Where are the electrons of Am³⁺?

The americium ion Am³⁺ has 92 electrons and a fixed nucleus, with H = Σᵢ(−½∇ᵢ² − 95/rᵢ) + W (continuum, nonrelativistic, atomic units), where W sums 1/rᵢⱼ over 4186 pairs. Let n count the electrons within R of the nucleus. Bound ⟨n⟩ in an exact ground state, of energy E, for R = 0.021, 0.072, 0.19, 0.52 and 2.4 bohr.

Bounds are rounded outwards (lower ones down, upper ones up). The gap and percentages come from the printed numbers.

The Hartree–Fock determinant [Rn] 5f⁶ ⁷F gives E ≤ −27694. So for any number t, a lower bound L on H + tn gives, in the ground state, t⟨n⟩ ≥ L − E ≥ L + 27694. Smearing the 92 electrons to Gaussians of width s lowers their repulsion, and their difference from a screening charge (charges q shaped like exp(−r²/a²)) has a positive Coulomb energy. Dropping that square gives Onsager's inequality W ≥ Σᵢu(rᵢ) − D, with u(r) = maxₛ[Σq erf(r/√(a² + s²))/r − 1/(√(2π)s)] and D = ΣΣqq′/√(π(a² + a′²)). That leaves independent electrons, whose lowest levels we add up. At t = 0, (q, a) = (3.7, 0.022), (15.8, 0.083), (38.4, 0.26), (32.6, 0.83) gives D ≤ 10597.33 (the unrounded sum of self-energies near 248, 1200, 2263, 511 and cross terms near 768, 614, 164, 2508, 697, 1624). At a few radii, with one term for each Gaussian and the smeared electron's self-energy last, adding the terms as rounded:

r | best s | u(r) | screened charge 95 − ru
0.01 | 0.011 | 161 + 212 + 166 + 44 − 36 = 547 | 89.5
0.03 | 0.016 | 109 + 202 + 166 + 44 − 25 = 496 | 80.1
0.1 | 0.035 | 37.0 + 139.6 + 157.5 + 44.1 − 11.4 = 366.8 | 58.3
0.3 | 0.083 | 12.3 + 52.7 + 112.6 + 42.3 − 4.8 = 215.1 | 30.5
1 | 0.29 | 3.70 + 15.80 + 38.39 + 29.09 − 1.38 = 85.60 | 9.4
3 | 1.2 | 1.23 + 5.26 + 12.79 + 10.83 − 0.33 = 29.78 | 5.7

Lower bounds on the filled levels of −½∇² − 95/r + u are 1s² −3980.33, 2s² −701.59, 2p⁶ −681.65, 3s² −181.76, 3p⁶ −171.43, 3d¹⁰ −151.60, 4s² −48.35, 4p⁶ −43.44, 4d¹⁰ −34.13, 4f¹⁴ −21.17, 5s² −12.01, 5p⁶ −10.02, 5d¹⁰ −6.45, 6s² −3.04, 6p⁶ −2.47, 5f⁶ −2.25, so E ≥ −17539.90 − 10597.33 ≥ −28138. That gap, 444 or 1.6% of the upper bound's size, gets divided by t, so t can't be small, while a large t distorts the atom.

The term tn is a barrier of radius R for t > 0, which bounds the count from below, and a well for t < 0, which bounds it from above. The screening is refitted each time. The table has the best t tried from a round series, and, if that gives information, a smaller and a larger one.

R | t | L | count
0.021 | 1000 | −26240 | ≥ 1.4
0.021 | 2000 | −24555 | ≥ 1.5
0.021 | 5000 | −21144 | ≥ 1.3
0.021 | −1000 | −30265 | ≤ 2.6
0.021 | −2000 | −32668 | ≤ 2.5
0.021 | −5000 | −42501 | ≤ 3.0
0.072 | 200 | −26212 | ≥ 7.4
0.072 | 500 | −23729 | ≥ 7.9
0.072 | 1000 | −20968 | ≥ 6.7
0.072 | −150 | −29729 | ≤ 13.6
0.072 | −300 | −31466 | ≤ 12.6
0.072 | −700 | −36948 | ≤ 13.3
0.19 | 70 | −26221 | ≥ 21.0
0.19 | 150 | −24268 | ≥ 22.8
0.19 | 300 | −21664 | ≥ 20.1
0.19 | −50 | −29636 | ≤ 38.9
0.19 | −100 | −31277 | ≤ 35.9
0.19 | −200 | −35019 | ≤ 36.7
0.52 | 20 | −26956 | ≥ 36.9
0.52 | 50 | −25393 | ≥ 46.0
0.52 | 100 | −23467 | ≥ 42.2
0.52 | −20 | −29383 | ≤ 84.5
0.52 | −50 | −31467 | ≤ 75.5
0.52 | −100 | −35654 | ≤ 79.6
2.4 | 20 | −26572 | ≥ 56.1
2.4 | 50 | −24703 | ≥ 59.8
2.4 | 100 | −22206 | ≥ 54.8
2.4 | −700 | −92534 | ≤ 92.7 (no information)

For the barrier of height 50 and radius 0.52, (q, a) = (3.8, 0.022), (15.8, 0.083), (21, 0.23), (48.8, 0.82) gives D ≤ 8763.67 and, per electron, the lower bounds 1s² −3967.12, 2s² −689.65, 2p⁶ −669.68, 3s² −166.45, 3p⁶ −156.53, 3d¹⁰ −137.80, 4s² −27.32, 4p⁶ −23.19, 4d¹⁰ −15.86, 5s² −12.94, 5p⁶ −10.65, 4f¹⁴ −7.34, 5d¹⁰ −6.25, 6s² −3.79, 6p⁶ −3.16, 6d⁶ −2.14, so H + tn ≥ −16628.50 − 8763.67 ≥ −25393. Hence ⟨n⟩ ≥ (−25393 + 27694)/50 ≥ 46.0. Keeping the screening of t = 0 would give only 37.9.

For the well of depth 50 and radius 0.52, (q, a) = (3.6, 0.022), (15.1, 0.079), (43.5, 0.27), (29.1, 0.47) gives D ≤ 12862.83 and, per electron, the lower bounds 1s² −3993.31, 2s² −715.66, 2p⁶ −695.32, 3s² −198.55, 3p⁶ −188.01, 3d¹⁰ −167.68, 4s² −69.57, 4p⁶ −64.48, 4d¹⁰ −54.76, 4f¹⁴ −41.13, 5s² −11.19, 5p⁶ −8.94, 5d¹⁰ −5.11, 5g¹⁴ −2.50, so H + tn ≥ −18603.38 − 12862.83 ≥ −31467. Hence ⟨n⟩ ≤ (−31467 + 27694)/(−50) ≤ 75.5. Keeping the screening of t = 0 would give only 81.0.

Taking the best rows, and that the count lies between 0 and 92:

R | subshells with ⟨r⟩ < R | determinant's count | certified count | enclosed charge 95 − ⟨n⟩
0.021 | 1s | 2.0 | 1.5 to 2.5 | 92.5 to 93.5
0.072 | 1s 2s 2p | 10.1 | 7.9 to 12.6 | 82.4 to 87.1
0.19 | 1s 2s 2p 3s 3p 3d | 28.4 | 22.8 to 35.9 | 59.1 to 72.2
0.52 | 1s 2s 2p 3s 3p 3d 4s 4p 4d 4f | 60.0 | 46.0 to 75.5 | 19.5 to 49.0
2.4 | 1s 2s 2p 3s 3p 3d 4s 4p 4d 4f 5s 5p 5d 5f 6s 6p | 90.9 | 59.8 to 92.0 | 3.0 to 35.2

The intervals span 50%, 47%, 46%, 49% and 35% of the determinant's counts. On average at most 32.2 electrons lie beyond 2.4 bohr.